Bounds on the charge gap of an acyclic C₉H₁₁ radical in the Pariser–Parr–Pople model

The molecule is C₉H₁₁, with the SMILES [CH2]C(=C)C(C=C)=CC=C. Its nine carbons, numbered in that order, have one π orbital each, and the eight bonds are 1–2–3, 4–5–6, 7–8–9, 2–4 and 4–7. The Hamiltonian is H = −t Σ hᵢⱼ + U Σ nᵢ↑nᵢ↓ + Σ Vᵢⱼ(nᵢ − 1)(nⱼ − 1), where hᵢⱼ = Σσ (c†ᵢσ cⱼσ + h.c.) hops along a bond. Here t = 2.4 eV and U = 11.13 eV. The geometry is idealized as flat, with bonds of 1.4 Å and 120° angles; 1–2–4–5, 7–4–5–6, 2–4–7–8 and 4–7–8–9 are trans. The last sum has each pair of atoms once. At r Å apart, Vᵢⱼ is the Mataga–Nishimoto form U/(1 + Ur/14.4) rounded to 0.01 eV, which at the shortest distances gives 5.35 eV at 1.40 Å, 3.87 eV at 2.425 Å and 3.52 eV at 2.80 Å.

E(N) is the lowest energy of this finite lattice model with N π electrons and any spin. We bound Δ = E(10) + E(8) − 2E(9), the model's ionization energy less its electron affinity.

Bounds are rounded outwards (lower ones down, upper ones up). Differences and percentages come from the printed numbers.

The Hückel levels are ±5.086, ±3.394, ±2.782, ±0.977 and 0 eV, so nine free electrons leave an open shell, with one in the orbital at 0 eV. Atom by atom, the frontier orbital is (0.71, 0, −0.71, 0, 0, 0, 0, 0, 0) at 0 eV. The interaction alone is least for occupations such as 111111110, 111111111 and 211111111, with 8, 9 and 10 electrons. The graph is bipartite, so particle–hole symmetry gives E(10) = E(8) + 11.13 eV.

energy | N = 8 | N = 9 | N = 10 | second difference
free electrons | −24.478 | −24.478 | −24.478 | 0.000
least interaction energy | 0 | 0 | 11.13 | 11.13
best determinant found (upper bounds) | −15.002 | −12.885 | −3.872 | 6.896
Lanczos vector (upper bounds) | −16.502 | −14.588 | −5.372 | 7.302

The Lanczos vectors have spins 1, 1/2 and 1. To prove Δ > 0, lower bounds on E(8) and E(10) must add up to more than 2×(−14.588) = −29.176 eV. For each N we minimize ⟨H⟩ over moments for which ⟨A†B⟩ is a positive semidefinite matrix and ⟨A†(Σnᵢ − N)⟩ = 0, and verify the dual solution in interval arithmetic. For N = 9 every multiplet has a member with total Sᶻ = ½, so that is fixed too. Rung 0 draws A and B from 1, cᵢσ, nᵢ, nᵢ↑nᵢ↓, cᵢ↑cᵢ↓ and the spins Sᵢ, and each later rung adds a family, all together with adjoints, spin-rotated images and i ↔ j.

rung | added | most moments | seconds | E(8) ≥ | E(9) ≥ | E(10) ≥ | Δ ≥ | Δ ≤
0 | – | 306 | 0.3 | −24.834 | −24.478 | −13.704 | −9.362 | 27.082
1 | nᵢ↓cᵢ↑ on the 9 atoms | 414 | 0.4 | −19.815 | −16.854 | −8.685 | 0.676 | 11.834
2 | c†ᵢσ cⱼσ′ and cᵢσ cⱼσ′ on the 8 bonds | 901 | 2.1 | −18.195 | −15.460 | −7.065 | 3.916 | 9.046
3 | Sᶻᵢcⱼ↑ + S⁻ᵢcⱼ↓ on the 8 bonds | 1201 | 3.8 | −17.621 | −15.003 | −6.491 | 5.064 | 8.132
4 | nᵢcⱼ↑ on the 8 bonds | 1662 | 13 | −17.485 | −14.936 | −6.355 | 5.336 | 7.998
5 | c†ⱼ↓cᵢ↑cᵢ↓ on the 8 bonds | 2275 | 27 | −17.283 | −14.871 | −6.153 | 5.740 | 7.868

Rung 1 is the first to prove Δ > 0. By the last, nine electrons are favoured over both 8 and 10 for every chemical potential between −14.588 + 17.283 = 2.695 and −6.153 + 14.588 = 8.435 eV. The last brackets on the three energies are 0.781, 0.283 and 0.781 eV wide, which makes that on Δ 2.128 eV wide, or 29% of the trial states' |Δ|.

Rung 5 gives these bounds when it is told less about the sector.

rung 5 with | E(8) ≥ | E(9) ≥ | E(10) ≥ | Δ ≥ | Δ ≤
no condition on Sᶻ | −17.283 | −14.923 | −6.153 | 5.740 | 7.972
only ⟨Σnᵢ⟩ = N | −17.283 | −14.923 | −6.153 | 5.740 | 7.972

These are some of the last rung's uncertified moments, with the trial states' in brackets.

moment | N = 8 | N = 9 | N = 10
⟨n₁⟩ | 0.842 (0.924) | 1.000 (1.000) | 1.158 (1.076)
⟨n₂⟩ | 0.932 (0.973) | 1.000 (1.000) | 1.068 (1.027)
⟨n₃⟩ | 0.836 (0.930) | 1.000 (1.000) | 1.164 (1.070)
⟨n₄⟩ | 0.905 (0.814) | 1.000 (1.000) | 1.095 (1.186)
⟨n₅⟩ | 0.945 (0.954) | 1.000 (1.000) | 1.055 (1.046)
⟨n₆⟩ | 0.885 (0.837) | 1.000 (1.000) | 1.115 (1.163)
⟨n₇⟩ | 0.869 (0.833) | 1.000 (1.000) | 1.131 (1.167)
Σ⟨nᵢ↑nᵢ↓⟩ | 0.868 (0.918) | 1.140 (1.175) | 1.868 (1.918)

For the plain Hubbard model on the same graph, in units of t, rung 5 gives:

model | E(8) | E(9) | E(10) | Δ ≥ | trial Δ | Δ ≤
Hubbard, U = 1t | [−8.541, −8.520] | [−8.289, −8.270] | [−7.541, −7.520] | 0.458 | 0.500 | 0.538
Hubbard, U = 2t | [−7.389, −7.217] | [−6.788, −6.724] | [−5.389, −5.217] | 0.670 | 1.014 | 1.142
Hubbard, U = 4t | [−5.921, −5.642] | [−4.756, −4.613] | [−1.921, −1.642] | 1.384 | 1.942 | 2.228